Spectral gap of a quantum graph with 14 vertices and 17 wires

The wires are AB, BE, CF, CG, FI, GJ, HI of length 1; EH, FJ, IJ of length 2; AC, AK, BD, DG, DL, EM, HN of length 3. The Hamiltonian is −d²/dx², with ψ continuous and outgoing slopes that add up to zero at each vertex, so λ₁ = 0. Bound the gap λ₂. Does deleting a wire raise it or lower it?

Bounds are rounded outwards (lower ones down, upper ones up). Percentages and ratios come from the printed bounds.

Cutting AK, DL, EM or HN disconnects the graph, so rearrangement compares it only with an interval of the same length 34 (Nicaise): λ₂ ≥ π²/1156 ≥ 0.00853.

From above, take ψ linear on each wire, with A = 0, B = 0, C = −1, D = 6, E = −2, F = −2, G = 0, H = −4, I = −3, J = −1, K = 0, L = 11, M = −3, N = −7.

wire | ℓ | ∫ψ′² | ∫ψ | ∫ψ²
AB | 1 | 0 | 0 | 0
AC | 3 | 1/3 | −3/2 | 1
AK | 3 | 0 | 0 | 0
BD | 3 | 12 | 9 | 36
BE | 1 | 4 | −1 | 4/3
CF | 1 | 1 | −3/2 | 7/3
CG | 1 | 1 | −1/2 | 1/3
DG | 3 | 12 | 9 | 36
DL | 3 | 25/3 | 51/2 | 223
EH | 2 | 2 | −6 | 56/3
EM | 3 | 1/3 | −15/2 | 19
FI | 1 | 1 | −5/2 | 19/3
FJ | 2 | 1/2 | −3 | 14/3
GJ | 1 | 1 | −1/2 | 1/3
HI | 1 | 1 | −7/2 | 37/3
HN | 3 | 3 | −33/2 | 93
IJ | 2 | 2 | −4 | 26/3
all | 34 | 99/2 | −9/2 | 463

With its mean removed, λ₂ ≤ (99/2)/(463 − (−9/2)²/34) = 612/5717 ≤ 0.1071.

On all such functions, ∫ψ′² − 0.105∫ψ² has the diagonal (1.422, 2.158, 2.158, 0.685, 1.623, 2.36, 2.158, 1.623, 2.36, 1.825, 0.2283, 0.2283, 0.2283, 0.2283) and the off-diagonals −1.0175 for ℓ = 1, −0.535 for ℓ = 2 and −0.3858 for ℓ = 3. Of its pivots 1.42, 1.43, 2.00, 0.578, 0.743, 1.82, 1.01, 1.17, 0.561, −4.04, 0.127, 0.063, 0.080, 0.0066, one is negative, so these functions' gap exceeds 0.105. The rest of a general ψ vanishes at the vertices, adds its energy without a cross term, and costs at least π²/9. By Cauchy–Schwarz, 1/λ₂ ≤ 1/0.105 + 9/π², so λ₂ ≥ 0.09582. Dividing the wires into equal elements, the same two arguments give:

length | nodes | lower | upper | width/upper | time
1 | 31 | 0.09839 | 0.09939 | 1.0% | 2 ms
1/2 | 65 | 0.09852 | 0.09878 | 0.26% | 5 ms
1/4 | 133 | 0.098560 | 0.098622 | 0.063% | 20 ms
1/8 | 269 | 0.098568 | 0.098584 | 0.016% | 60 ms

On a wire of length ℓ, a solution of energy k² is fixed by its end values, which allows an exact count. The number of levels below k² is Σ⌊kℓ/π⌋ plus the number of negative Gaussian pivots of the vertex matrix with diagonal Σ cot kℓ and off-diagonals −1/sin kℓ.

Here every kℓ is below π, so only the pivots count.

k | pivots, A to N | count
0.31396 | 4.53, 4.57, 6.38, 1.84, 2.39, 5.83, 3.23, 3.77, 1.88, −11.9, 0.418, 0.201, 0.248, 7.1×10⁻⁶ | 1
0.31397 | 4.53, 4.57, 6.38, 1.84, 2.39, 5.83, 3.23, 3.77, 1.88, −11.9, 0.418, 0.201, 0.248, −0.00024 | 2

The count alone gives 0.0985708 ≤ λ₂ ≤ 0.0985772, and its lower bound is 12 times the first one.

Deleting a wire removes both a connection and some length. The same count is repeated for each wire that lies on a loop.

deleted | trial ψ at its vertices | new λ₂ ≥ | new λ₂ ≤ | change of midpoint
BD | 0, 6 | 0.053805 | 0.053806 | −45%
DG | 6, 0 | 0.056299 | 0.056300 | −43%
BE | 0, −2 | 0.041818 | 0.041819 | −58%
EH | −2, −4 | 0.054247 | 0.054248 | −45%
IJ | −3, −1 | 0.094330 | 0.094331 | −4.3%
AC | 0, −1 | 0.075677 | 0.075678 | −23%
CF | −1, −2 | 0.089990 | 0.089992 | −8.7%
CG | −1, 0 | 0.090472 | 0.090473 | −8.2%
FI | −2, −3 | 0.090648 | 0.090649 | −8.0%
FJ | −2, −1 | 0.098415 | 0.098417 | −0.16%
GJ | 0, −1 | 0.084266 | 0.084267 | −15%
HI | −4, −3 | 0.046510 | 0.046511 | −53%
AB | 0, 0 | 0.052269 | 0.052270 | −47%

Among these, the largest fall is 58%, for BE.